The Neumann gap of an octomino

· · A ·
· · B C
D E F ·
G · H ·

With ∂ψ/∂n = 0 on the boundary of these 8 unit squares, the continuum −∇² has λ₁ = 0. Bound λ₂. Refine the bounds with high-order elements.

Bounds are rounded outwards (lower ones down, upper ones up). Widths come from the printed bounds.

Let m be the mean of ψ on a square. Over adjacent pairs, Σ(m − m′)² ≤ ∫|∇ψ|², and the variance within the squares is at most ∫|∇ψ|²/π². Adding the variances between and within them gives 1/λ₂ ≤ 1/a + 1/π², where a is the gap of the squares' graph Laplacian.

The graph is a tree. Join every pair of squares by its path. By Cauchy–Schwarz, 8/a is at most the largest total length of the paths through one link.

link | smaller side | sizes | each side's summed distances to it | total length
EF | DEG | 3, 5 | 3, 6 | 3×5 + 5×3 + 3×6 = 48
BF | ABC | 3, 5 | 2, 7 | 3×5 + 5×2 + 3×7 = 46
DE | DG | 2, 6 | 1, 11 | 2×6 + 6×1 + 2×11 = 40
DG | G | 1, 7 | 0, 17 | 7 + 17 = 24
AB | A | 1, 7 | 0, 13 | 7 + 13 = 20
BC | C | 1, 7 | 0, 13 | 7 + 13 = 20
FH | H | 1, 7 | 0, 11 | 7 + 11 = 18

So a ≥ 1/6 and λ₂ ≥ 0.163. The Laplacian has the diagonal (1, 3, 1, 2, 2, 3, 1, 1). With 0.224 taken off it, the pivots are 0.776, 1.49, 0.104, 1.78, 1.21, −3.08, 0.021, 0.044. Only F's is negative, so a > 0.224 and λ₂ ≥ 0.219. From above, try a bilinear ψ with these corner values:

  ·   · −19 −19   ·
  ·   · −16 −16 −16
 20  14  −2 −11 −17
 22  17   1  −2   ·
 23  24  −1   0   ·

Summed from A to H, ∫|∇ψ|² = (54 + 744 + 114 + 220 + 1590 + 468 + 156 + 22)/6 = 1684/3, ∫ψ² = (11052 + 4908 + 8148 + 12100 + 2820 + 666 + 16710 + 16)/36 = 14105/9 and ∫ψ = −1/2. Without its mean, ψ gives λ₂ ≤ 0.359. On triangles of diameter h, Crouzeix–Raviart elements with Liu's correction, and conforming linear ones, give these lower and upper bounds:

h | edges | lower | upper | width/upper | time
1 | 57 | 0.260 | 0.363 | 28% | 6 ms
1/2 | 210 | 0.285 | 0.326 | 13% | 20 ms
1/4 | 804 | 0.296 | 0.312 | 5.1% | 20 ms
1/8 | 3144 | 0.3006 | 0.3068 | 2.0% | 0.1 s (also bounding λ₃ to λ₆)

The finest mesh also proves λ₃ ≥ ρ = 0.726. For a normalized trial state u of energy Λ < ρ and a field σ with div σ = −Λu and σ·n = 0 on the walls, let η² = ∫|σ − ∇u|². Lehmann–Goerisch gives 1/λ₂ ≤ 1/Λ + ρη²/(Λ²(ρ − Λ)).

degree | triangles | η² | lower | upper Λ | width/upper | time
2 | 32 | 0.012 | 0.292 | 0.312 | 6.4% | 9 ms
3 | 152, graded | 0.000153 | 0.30345 | 0.30372 | 0.089% | 20 ms
4 | 272, graded | 4.14×10⁻⁶ | 0.3036035 | 0.3036107 | 0.0024% | 50 ms